Testing the harmonic approximation for a well between two plateaus

A particle on the line has H = −d²/dx² + V with V = 12 tanh⁴x − tanh²x − (1/4) tanh x (ħ²/2m = 1). E₀ is its lowest energy. Let C be the estimate of E₀ from the harmonic approximation at the minimum of V. Prove or refute the claim E₀ ≥ C.

Bounds are rounded outwards (lower ones down, upper ones up), and in the proof C is rounded towards E₀. Gaps and percentages come from the rounded numbers as printed.

Put t = tanh x ∈ (−1, 1), so that t′ = 1 − t² and V = 12t⁴ − t² − t/4, which tends to 45/4 on the left and 43/4 on the right.

V has its least value −5/64 at t = 1/4, where its second derivative in x is 1575/256. So C = −5/64 + √(1575/512) = 15√14/32 − 5/64 > 1.675.

Take ψ = φ = sech²x, so that ψ′/φ = −2t. Averaging over the normalized φ², (n + 4)⟨tⁿ⁺¹⟩ = n⟨tⁿ⁻¹⟩, so ⟨t⟩ = 0, ⟨t²⟩ = 1/5 and ⟨t⁴⟩ = 3/35. Then
  kinetic = ⟨4t²⟩ = 4/5
  potential = ⟨12t⁴ − t² − t/4⟩ = 36/35 − 1/5 = 29/35
and E₀ ≤ 4/5 + 29/35 = 57/35 < 1.629. That is less than C, so the claim is false.

A valid lower bound. For real W(x), integrating ‖ψ′ + Wψ‖² by parts gives H = A†A + U, with A = d/dx + W and U = V + W′ − W². As A†A ≥ 0, E₀ ≥ inf U, and a number lies under U if the difference can be written with no negative term. With W = bt³ + at, U = −b²t⁶ + (−2ab − 3b + 12)t⁴ + (−a² − a + 3b − 1)t² − t/4 + a, and inf U is largest near a = 1.54 and b = 1.51. For W = 3t³/2 + 3t/2,
  W′ = −9t⁴/2 + 3t² + 3/2 and W² = 9t⁶/4 + 9t⁴/2 + 9t²/4
  U = −9t⁶/4 + 3t⁴ − t²/4 − t/4 + 3/2
  U − 17/12 = −9t⁶/4 + 3t⁴ − t²/4 − t/4 + 1/12 = (t − 1/3)²[(t + 1/3)²[(9/4)(t + 1)(1 − t) + 1/4] + 29/96] + (1/32)(t − 7/9)² ≥ 0
so E₀ ≥ 17/12 > 1.416.

So 1.416 ≤ E₀ ≤ 1.629, a gap of 13% of the zero-point energy (1.67). Numerically (uncertified) E₀ ≈ 1.5875. On the same scale the lower bound misses it by 10%, and the upper by 2.5%. C ≈ 1.6758 lies above the numerical E₀ by 5.3% of that scale.